Two-dimensional H⁻ in a trap: a lower bound from the local energy, built term by term

Electrons 1 and 2 move in the xy plane around a fixed nucleus of charge 1. Their distances from it are a and b, and from each other u, and ∇ acts on the coordinates of both. A harmonic trap of frequency 0.8 pulls both towards the nucleus. E is the ground-state energy. In atomic units
  H = −∇²/2 + V, with V = −1/a − 1/b + 1/u + 8a²/25 + 8b²/25.
A large variational calculation gives E ≈ −1.77641 (computed). The task is to prove a lower bound without a basis set.

Use Hylleraas's coordinates s = a + b, t = a − b and u. Let p = ab, and let c = (a² + b² − u²)/(2ab) be the cosine of the angle at the nucleus. So V = 1/u − s/p + 4s²/25 + 4t²/25, and the configurations are |t| ≤ u ≤ s. The lowest state is unique and has no nodes, so it is a function of s, t and u that is even in t. With Δ = ∇²,
  |∇s|² = 2, |∇t|² = 2, |∇u|² = 2, ∇s·∇t = 0, ∇s·∇u = s(1 − c)/u, ∇t·∇u = t(1 + c)/u, Δs = s/p, Δt = −t/p, Δu = 2/u.

The local energy of φ = exp(−S) is
  W = Hφ/φ = V + ΔS/2 − |∇S|²/2.
For any state ψ of this form, integration by parts gives ⟨ψ|H − W|ψ⟩ = ∫|∇ψ − ψ∇φ/φ|²/2 ≥ 0, so E ≥ inf W (Barta's inequality). Here S must be finite inside the region. It may have cusps, but no kink across a surface, which would add a delta function to W. W is concave in the coefficients of S, so optimizing them is a convex problem with one constraint for each configuration, and only a few constraints are active. Adding a multiple of f to S changes W at the rate Δf/2 − ∇S·∇f. It can raise the best bound by at most its coefficient times the sum of these rates, weighted by the active constraints' Lagrange multipliers. Limits are for ε → 0⁺. Where W diverges, the constraint is that its leading coefficient is not negative, and the rates are those of that coefficient. The rates use the printed coefficients. Multipliers and optimized values are only computed. The multipliers add up to 1, apart from those where W diverges, and negligible ones are left out. “Proved” means that W ≥ the bound, with its denominators cleared, was verified rigorously for all configurations by Bernstein subdivision. Proved bounds are rounded down, and the gaps and their percentages come from the bounds and E as printed.

Start with S = αs + βu + γ(a² + b²), for which
  W = (β + 1)/u + 4γ − β² + (α − 2)s/(2p) + 4s²/25 + 4t²/25 − (α + γa + γb)² − (γa − γb)² − βs(1 − c)(α + γa + γb)/u − βt(1 + c)(γa − γb)/u.
With γ = −0.1, β = −0.1 and α = 2.03, E ≥ −2.65 is proved, which leaves a gap of 0.87 to the computed E.
At the optimum, the active constraints are:
  (1) s = 1.15, t = 0.92, u = 0.92 (in line on the same side of the nucleus): multiplier 0.64
  (2) s = 1.1, t = 0, u = 1.1 (in line on opposite sides of the nucleus): multiplier 0.36
Constraint (1) lies on u = t, where
  W = (β + 1)/t + 4γ + 4s²/25 + 4t²/25 + 2(α − 2)s/(s² − t²) − (α + 0.5γ(s + t) + 0.5γ(s − t))² − (β + 0.5γ(s + t) − 0.5γ(s − t))².

Each new term comes from a scan of simple ones, with constants sized from the variational wave function. Every candidate in turn is added, with all the coefficients roughly optimized, and one is picked by how much of the gap it closes, with a penalty for a long Δf. The other candidates shown are sampled afterwards, favouring those that gain, but leaving out any that beat it or nearly tie. Pairs of the candidates shown are tried too, though some may be skipped. A pair is kept only if it looks clearly better than those tried that include the term picked and have no tiny coefficient. The search also tries dropping a term that it added earlier, or changing any constant in it. These tries are reported only when they are adopted.

Round 1. About 90 candidates are tried for a term δf, including these:
  f = u³/s, Δf = 6u(2 + c)/s + 4u³/s³ − u³/(sp).
  f = u²/(0.5 + s)², Δf = 8/(0.5 + s)² − 8s(1 − c)/(0.5 + s)³ − 2su²/(p(0.5 + s)³) + 12u²/(0.5 + s)⁴.
  f = st²/(s² + t²), Δf = 4s(s⁴ − 7s²t² + 4t⁴)/((s² + t²)²(s² − t²)).
  f = u/(1 + s)², Δf = 2/(u(1 + s)²) − 4s(1 − c)/(u(1 + s)³) − 2su/(p(1 + s)³) + 12u/(1 + s)⁴.
  f = t²/u, Δf = −2t²(1 + 2c)/u³ + 4/u − 2t²/(up).
  f = t², Δf = 4 − 2t²/p.
  f = t²/(3 + s)³, Δf = 4/(3 + s)³ − 2t²/(p(3 + s)³) − 3st²/(p(3 + s)⁴) + 24t²/(3 + s)⁵.
With all the coefficients optimized again:
  f | rates at (1), (2) | weighted sum | best δ | bound
  u³/s | 8.5, −5.0 | 3.6 | no gain (meaning under about 1% of what is left to gain)
  u²/(0.5 + s)² | 2.0, −1.5 | 0.74 | 0.17 | −2.54
  st²/(s² + t²) | −2.8, 1.8 | −1.1 | −0.19 | −2.48
  u/(1 + s)² | 0.39, −0.28 | 0.15 | 0.36 | −2.59
  t²/u | −8.4, 1.8 | −4.7 | −0.13 | −2.24
  t² | −4.4, 2 | −2.1 | −0.047 | −2.58
  t²/(3 + s)³ | −0.062, 0.029 | −0.029 | −2.3 | −2.59
Keep t²/u, so that S = αs + βu + γ(a² + b²) + δt²/u.
With δ = −0.13, γ = 0.08, β = −0.27 and α = 1.78, E ≥ −2.26 is proved, which leaves a gap of 0.48.
At the optimum, the active constraints are:
  (1) s = 1.22, t = 0.77, u = 0.97 (77° apart as seen from the nucleus): multiplier 1
  (2) s = 1.7ε, t = ε, u = 1.7ε (both at the nucleus, in line on opposite sides of the nucleus): the coefficient of 1/ε in W, multiplier 0.47

Round 2. About 90 candidates are tried for a term ηf, including these:
  f = ln(5 + s²), Δf = 4/(5 + s²) + 2s²/(p(5 + s²)) − 8s²/(5 + s²)².
  f = ln(2 + s²), Δf = 4/(2 + s²) + 2s²/(p(2 + s²)) − 8s²/(2 + s²)².
  f = ln(0.5 + t²), Δf = 4/(0.5 + t²) − 2t²/(p(0.5 + t²)) − 8t²/(0.5 + t²)².
  f = ln(3 + u), Δf = 2/(u(3 + u)) − 2/(3 + u)².
With all the coefficients optimized again:
  f | rates at (1), (2) | weighted sum | best η | bound
  ln(5 + s²) | −0.15, 0 | −0.15 | −0.32 | −2.22
  ln(2 + s²) | −0.51, 0 | −0.51 | −0.17 | −2.19
  ln(0.5 + t²) | −1.9, 0 | −1.9 | −0.024 | −2.21
  ln(3 + u) | −0.14, 0.20 | −0.046 | −3.4 | −2.12
Keep ln(3 + u), so that S = αs + βu + γ(a² + b²) + δt²/u + η ln(3 + u).
With η = −3.4, δ = −0.1, γ = −0.04, β = 0.6 and α = 1.87, E ≥ −2.13 is proved, which leaves a gap of 0.35.
At the optimum, the active constraints are:
  (1) s = 1.11, t = 0.74, u = 0.86 (64° apart as seen from the nucleus): multiplier 0.73
  (2) s = 1.66, t = 0.05, u = 1.66 (in line on opposite sides of the nucleus): multiplier 0.27
  (3) s = ε, t = 0, u = ε (both at the nucleus, in line on opposite sides of the nucleus): εW → 2α + β + 2δ + η/3 − 3, multiplier 0.38
Constraint (2) lies on s = u, where
  W = δt²/u³ + (β + 2δ + 1)/u + 4γ + 4t²/25 + 4u²/25 + η/(u(3 + u)) − η/(3 + u)² − 4δt²/(u(u² − t²)) + 2(α − 2)u/(u² − t²) − (α + β + 0.5γ(t + u) + 0.5γ(u − t) − δt²/u² + η/(3 + u))² − (0.5γ(t + u) − 0.5γ(u − t) + 2δt/u)².

Round 3. About 80 candidates are tried for a term ζf, including these:
  f = su²/(1 + s² + t²).
  f = u²/s, Δf = 4(1 + c)/s + 4u²/s³ − u²/(sp).
  f = su²/(2 + s² + t²).
  f = u²/(0.5 + s²), Δf = 8/(0.5 + s²) − 8s²(1 − c)/(0.5 + s²)² − 4u²/(0.5 + s²)² − 2s²u²/(p(0.5 + s²)²) + 16s²u²/(0.5 + s²)³.
  f = u/(1 + s), Δf = 2/(u(1 + s)) − 2s(1 − c)/(u(1 + s)²) − su/(p(1 + s)²) + 4u/(1 + s)³.
  f = ln(0.5 + u²), Δf = 16/(1 + 2u²)².
  f = t²/(0.5 + u²), Δf = 4/(0.5 + u²) − 2t²/(p(0.5 + u²)) − 8t²(2 + c)/(0.5 + u²)² + 16t²u²/(0.5 + u²)³.
With all the coefficients optimized again:
  f | rates at (1), (2), (3) | weighted sum | best ζ | bound
  su²/(1 + s² + t²) | 0.67, −3.9, 0 | −0.56 | −0.10 | −2.10
  u²/s | 2.8, −3.3, 0 | 1.2 | 0.058 | −2.08
  su²/(2 + s² + t²) | 0.58, −3.2, 0 | −0.44 | −0.14 | −2.09
  u²/(0.5 + s²) | 1.8, −1.2, 0 | 0.99 | 0.061 | −2.08
  u/(1 + s) | 0.31, −0.64, 1 | 0.43 | 0.28 | −2.01
  ln(0.5 + u²) | 0.39, −3.2, 0 | −0.58 | −0.082 | −2.08
  t²/(0.5 + u²) | −1.6, 0.62, 0 | −1.0 | −0.065 | −2.08
Keep u/(1 + s), so that S = αs + βu + γ(a² + b²) + δt²/u + η ln(3 + u) + ζu/(1 + s).
With ζ = 0.3, η = −4, δ = −0.12, γ = 0.03, β = 0.58 and α = 1.87, E ≥ −2.03 is proved, which leaves a gap of 0.25.
At the optimum, the active constraints are:
  (1) s = 1.19, t = 0.72, u = 0.84 (54° apart as seen from the nucleus): multiplier 0.63
  (2) s = 1.23, t = 1.01, u = 1.23 (in line on opposite sides of the nucleus): multiplier 0.26
  (3) s = 2, t = 0, u = 2 (in line on opposite sides of the nucleus): multiplier 0.1
  (4) s = 0.05, t = 0, u = 0.05 (in line on opposite sides of the nucleus): multiplier 0.01
  (5) s = 100 + ε, t = 0, u = ε (electrons 1 and 2 together): εW → β + 2δ + ζ/101 + η/3 + 1, multiplier 0.24
Constraint (3) lies on s = u, t = 0, where
  W = (2α + β + 2δ − 3)/u + 4γ + 4u²/25 + ζ/(u(1 + u)) − 4ζ/(1 + u)² + 2ζu/(1 + u)³ + η/(u(3 + u)) − η/(3 + u)² − (α + β + γu + ζ/(1 + u) − ζu/(1 + u)² + η/(3 + u))².

Round 4. About 80 candidates are tried for a term κf, including these:
  f = t²/(1 + t²), Δf = 4/(1 + t²) − 2t²/(p(1 + t²)) − 20t²/(1 + t²)² + 2t⁴/(p(1 + t²)²) + 16t⁴/(1 + t²)³.
  f = t²/(1 + u)², Δf = 4/(1 + u)² − 2t²/(p(1 + u)²) − 4t²(3 + 2c)/(u(1 + u)³) + 12t²/(1 + u)⁴.
  f = t⁴/s², Δf = 24t²/s² + 12t⁴/s⁴ − 6t⁴/(s²p).
  f = ln(2 + s² + t²), Δf = 8(4 + s² + t²)/(2 + s² + t²)².
With all the coefficients optimized again:
  f | rates at (1), (2), (3), (4), (5) | weighted sum | best κ | bound
  t²/(1 + t²) | −0.89, −2.4, 2, 2, 0 | −0.96 | −0.024 | −1.995
  t²/(1 + u)² | −0.29, −0.41, 0.22, 1.8, 0 | −0.25 | −0.18 | −1.990
  t⁴/s² | 4.5, −1.3, 0, 0, 0 | 2.5 | no gain
  ln(2 + s² + t²) | −0.37, −0.41, −1.4, 3.9, 0 | −0.44 | −0.10 | −1.987
Keep ln(2 + s² + t²), so that S = αs + βu + γ(a² + b²) + δt²/u + η ln(3 + u) + ζu/(1 + s) + κ ln(2 + s² + t²).
With κ = −0.1, ζ = 0.3, η = −4, δ = −0.11, γ = 0.07, β = 0.57 and α = 1.88, E ≥ −2.01 is proved, which leaves a gap of 0.23.
At the optimum, the active constraints are:
  (1) s = 1.03, t = 0.63, u = 0.74 (57° apart as seen from the nucleus): multiplier 0.63
  (2) s = 2.2, t = 0, u = 2.2 (in line on opposite sides of the nucleus): multiplier 0.24
  (3) s = 0.33, t = 0.2, u = 0.33 (in line on opposite sides of the nucleus): multiplier 0.13
  (4) s = 100 + ε, t = 0, u = ε (electrons 1 and 2 together): εW → β + 2δ + ζ/101 + η/3 + 1, multiplier 0.11

Round 5. Try other constants in the term ln(3 + u), written as ln(k + u):
  k = 0.5: −1.983
  k = 1: −1.954
Keep k = 1, so that S = αs + βu + γ(a² + b²) + δt²/u + η ln(1 + u) + ζu/(1 + s) + κ ln(2 + s² + t²).
With κ = −0.3, ζ = 0.21, η = −0.87, δ = −0.097, γ = 0.13, β = 0.064 and α = 1.9, E ≥ −1.96 is proved, which leaves a gap of 0.18.
At the optimum, the active constraints are:
  (1) s = 0.76, t = 0.49, u = 0.63 (86° apart as seen from the nucleus): multiplier 0.51
  (2) s = 1.29, t = 0.85, u = 0.97 (58° apart as seen from the nucleus): multiplier 0.31
  (3) s = 2.45, t = 0, u = 2.45 (in line on opposite sides of the nucleus): multiplier 0.18
  (4) s = 100 + ε, t = 0, u = ε (electrons 1 and 2 together): εW → β + 2δ + ζ/101 + η + 1, multiplier 0.23
  (5) s = ε, t = 0, u = ε (both at the nucleus, in line on opposite sides of the nucleus): εW → 2α + β + 2δ + ζ + η − 3, multiplier 0.064

Round 6. About 80 candidates are tried for a term νf, including these:
  f = u²/(0.5 + s), Δf = 8/(0.5 + s) − 4s(1 − c)/(0.5 + s)² − su²/(p(0.5 + s)²) + 4u²/(0.5 + s)³.
  f = t⁴/s².
  f = t²/(1 + u)².
  f = t²/(3 + u)², Δf = 4/(3 + u)² − 2t²/(p(3 + u)²) − 4t²(3 + 2c)/(u(3 + u)³) + 12t²/(3 + u)⁴.
With all the coefficients optimized again:
  f | rates at (1), (2), (3), (4), (5) | weighted sum | best ν | bound
  u²/(0.5 + s) | 1.1, 1.9, −3.5, 0, 0 | 0.52 | 0.099 | −1.922
  t⁴/s² | 3.8, 5.0, 0, 0, 0 | 3.5 | no gain
  t²/(1 + u)² | −0.30, −0.41, 0.17, 0, 0 | −0.25 | −0.24 | −1.907
  t²/(3 + u)² | −0.047, −0.068, 0.067, 0, 0 | −0.033 | −0.73 | −1.939
Keep t²/(1 + u)², so that S = αs + βu + γ(a² + b²) + δt²/u + η ln(1 + u) + ζu/(1 + s) + κ ln(2 + s² + t²) + νt²/(1 + u)².
With ν = −0.2, κ = −0.26, ζ = 0.3, η = −0.96, δ = −0.05, γ = 0.12, β = 0.06 and α = 1.9, E ≥ −1.919 is proved, which leaves a gap of 0.14.
At the optimum, the active constraints are:
  (1) s = 0.76, t = 0.45, u = 0.6 (81° apart as seen from the nucleus): multiplier 0.51
  (2) s = 1.46, t = 0.88, u = 1.09 (67° apart as seen from the nucleus): multiplier 0.29
  (3) s = 2.3, t = 0, u = 2.3 (in line on opposite sides of the nucleus): multiplier 0.18
  (4) s = 0.6, t = 0.3, u = 0.6 (in line on opposite sides of the nucleus): multiplier 0.02
  (5) s = ε + ε², t = ε, u = ε (both at the nucleus, in line on the same side of the nucleus): ε²W → α − 2δ − 2, multiplier 0.46
  (6) s = 100 + ε, t = 0, u = ε (electrons 1 and 2 together): εW → β + 2δ + ζ/101 + η + 1, multiplier 0.29

Round 7. About 80 candidates are tried for a term τf, including these:
  f = t²/(1 + s)³, Δf = 4/(1 + s)³ − 2t²/(p(1 + s)³) − 3st²/(p(1 + s)⁴) + 24t²/(1 + s)⁵.
  f = su²/(2 + s² + t²).
  f = t²u/(0.5 + s)³, Δf = 2t²(3 + 2c)/(u(0.5 + s)³) + 4u/(0.5 + s)³ − 2t²u/(p(0.5 + s)³) + 6st²(c − 1)/(u(0.5 + s)⁴) − 3st²u/(p(0.5 + s)⁴) + 24t²u/(0.5 + s)⁵.
  f = su²/(5 + s² + t²).
  f = t²/(0.5 + s)³, Δf = 4/(0.5 + s)³ − 2t²/(p(0.5 + s)³) − 3st²/(p(0.5 + s)⁴) + 24t²/(0.5 + s)⁵.
  f = u³/(0.5 + s)², Δf = 18u/(0.5 + s)² − 12su(1 − c)/(0.5 + s)³ − 2su³/(p(0.5 + s)³) + 12u³/(0.5 + s)⁴.
  f = u³/(0.5 + s)³, Δf = 18u/(0.5 + s)³ − 18su(1 − c)/(0.5 + s)⁴ − 3su³/(p(0.5 + s)⁴) + 24u³/(0.5 + s)⁵.
With all the coefficients optimized again:
  f | rates at (1), (2), (3), (4), (5), (6) | weighted sum | best τ | bound
  t²/(1 + s)³ | 0.17, 0.24, 0.056, 0.24, 0, 0 | 0.17 | 0.20 | −1.879
  su²/(2 + s² + t²) | 0.82, 0.19, −4.2, 0.79, 0, 0 | −0.27 | −0.0063 | −1.906
  t²u/(0.5 + s)³ | 0.66, 0.82, 0.21, 0.15, 0, 0 | 0.62 | 0.053 | −1.885
  su²/(5 + s² + t²) | 0.50, 0.16, −3.3, 0.49, 0, 0 | −0.28 | −0.0085 | −1.906
  t²/(0.5 + s)³ | 0.77, 0.63, 0.091, 1.0, 0, 0 | 0.61 | 0.021 | −1.898
  u³/(0.5 + s)² | 1.8, 1.9, −3.3, −0.98, 0, 0 | 0.86 | 0.0015 | −1.906
  u³/(0.5 + s)³ | 1.3, 1.2, −0.74, −1.8, 0, 0 | 0.84 | 0.035 | −1.892
Keep t²/(1 + s)³, so that S = αs + βu + γ(a² + b²) + δt²/u + η ln(1 + u) + ζu/(1 + s) + κ ln(2 + s² + t²) + νt²/(1 + u)² + τt²/(1 + s)³.
With τ = 0.2, ν = −0.36, κ = −0.3, ζ = 0.3, η = −1, δ = −0.03, γ = 0.11, β = 0.066 and α = 1.94, E ≥ −1.886 is proved, which leaves a gap of 0.11.

In all, S = 1.94s + 0.066u + 0.11(a² + b²) − 0.03t²/u − ln(1 + u) + 0.3u/(1 + s) − 0.3 ln(2 + s² + t²) − 0.36t²/(1 + u)² + 0.2t²/(1 + s)³
gives E ≥ −1.886. The gap is 13% of the first one. Optimized, all the terms give −1.879, and leaving out one that was added earlier would give:
  without t²/u: −1.910
  without ln(1 + u): −2.10
  without u/(1 + s): −1.937
  without ln(2 + s² + t²): −2.00
  without t²/(1 + u)²: −1.937